Model of an ion on sidebands of two modes: lowest level of a sector

A doublet (σz = ±1, σ₊ = σ₋† = |↑⟩⟨↓|) couples to untruncated oscillators a and b. In units of a's quantum,
H = a†a + 1.5b†b + 1.5σz + 0.4(a²σ₊ + a†²σ₋) + 0.8(b†σ₊ + bσ₋).
Enclose the lowest energy E among the states that H connects to |0,0,↓⟩ (no quanta in a, none in b).

Bounds are rounded outwards (lower ones down, upper ones up). Gaps, misses and percentage errors come from the printed numbers.

a²σ₊ annihilates |0,0,↓⟩, and b†σ₊ and a†²σ₋ alternately generate |0,0,↓⟩, |0,1,↑⟩, |2,1,↓⟩, |2,2,↑⟩, |4,2,↓⟩, …. In this chain d(n) = ⟨n|H|n⟩ and β(n) = ⟨n−1|H|n⟩², counting sites from 0.
|2j,j,↓⟩: d(2j) = 2j + 1.5j − 1.5 = 3.5j − 1.5, β(2j) = 0.16(2j)(2j−1).
|2j,j+1,↑⟩: d(2j+1) = 2j + 1.5(j+1) + 1.5 = 3.5j + 3, β(2j+1) = 0.64(j+1).
Thus d = −1.5, 3, 2, 6.5, 5.5, 10, 9, 13.5, … and β = 0, 0.64, 0.32, 1.28, 1.92, 1.92, 4.8, 2.56, ….

For any weight q > 0, a link can lower the energy by at most qψ(n)² + (β/q)ψ(n−1)², by a completed square. So H ≥ diag R, with R(n) = d(n) − q(n) − β(n+1)/q(n+1) and q(0) = 0. The weights q(2j) = 1.6(2j) and q(2j+1) = 3.2(j+1) give
R(2j) = 3.5j − 1.5 − 1.6(2j) − 0.2 = 0.3j − 1.7,
R(2j+1) = 3.5j + 3 − 3.2(j+1) − 0.1(2j+1) = 0.1j − 0.3.
So R = −1.7, −0.3, −1.4, −0.2, −1.1, … and E ≥ R(0) = −1.7.

Now keep sites 0 to 3 exact. Beyond site 3, R(n) ≥ R(4) = −1.1 ≥ x = −1.6408, so there the pivots of H − x, eliminated inwards by p(n) = d(n) − x − β(n+1)/p(n+1), are at least q(n). From q(4) = 6.4, rounding down:
p(3): 8.1408 − 1.92/6.4 → 7.8408
p(2): 3.6408 − 1.28/7.8408 → 3.4775
p(1): 4.6408 − 0.32/3.4775 → 4.5487
p(0): 0.1408 − 0.64/4.5487 → 0.0001
All are positive, so E ≥ −1.6408. The state ψ = (200, −35, 6, −1) has Σψ² = 41262 and Σdψ² = −60000 + 3675 + 72 + 6.5 = −56246.5, and the links subtract 2(7000√0.64 + 210√0.32 + 6√1.28) ≥ 11451.1, so ⟨H⟩ ≤ (−56246.5 − 11451.1)/41262 ≤ −1.6406.

The coupling lowers the level by S = d(0) − E ≈ 0.141. Each row is a separate certificate, whose pivots keep more digits than the worked ones.
last site kept | lower (pivots) | upper (chain cut there) | gap/S | time
1 | −1.6410 | −1.6379 | 0.022 | 3 ms
2 | −1.64073 | −1.64057 | 0.0011 | 4 ms
3 | −1.6407002 | −1.6406954 | 3.4e-5 | 3 ms
4 | −1.64069982 | −1.64069968 | 9.9e-7 | 3 ms
5 | −1.6406997956 | −1.6406997907 | 3.5e-8 | 4 ms

The bound −1.7 misses by 42% of S, of which 71% is ⟨R⟩ − R(0) and 29% the dropped squares. Uncertified, ⟨a†a⟩ ≈ 0.00162, ⟨b†b⟩ ≈ 0.0308 and ⟨σz⟩ ≈ −0.940.

Second-order perturbation theory about site 0 gives −1.5 − 0.64/4.5 ≈ −1.642222, which is too low by 1.1% of S. Fourth order adds (0.64/4.5²)(0.64/4.5 − 0.32/3.5) ≈ 0.001605, and the sum, −1.640617, is too high by 0.059% of S.

With the couplings scaled by λ, new round weights, and the miss and S taken from each row's upper bound:
λ | bound from the least R | E | its miss/S
0.25 | −1.51250 | [−1.50889, −1.50888] | 41%
0.5 | −1.5500 | [−1.5355, −1.5354] | 41%
1.5 | −1.980 | [−1.813, −1.812] | 54%
2 | −2.524 | [−2.049, −2.048] | 87%
3 | −5.10 | [−2.72, −2.71] | 198%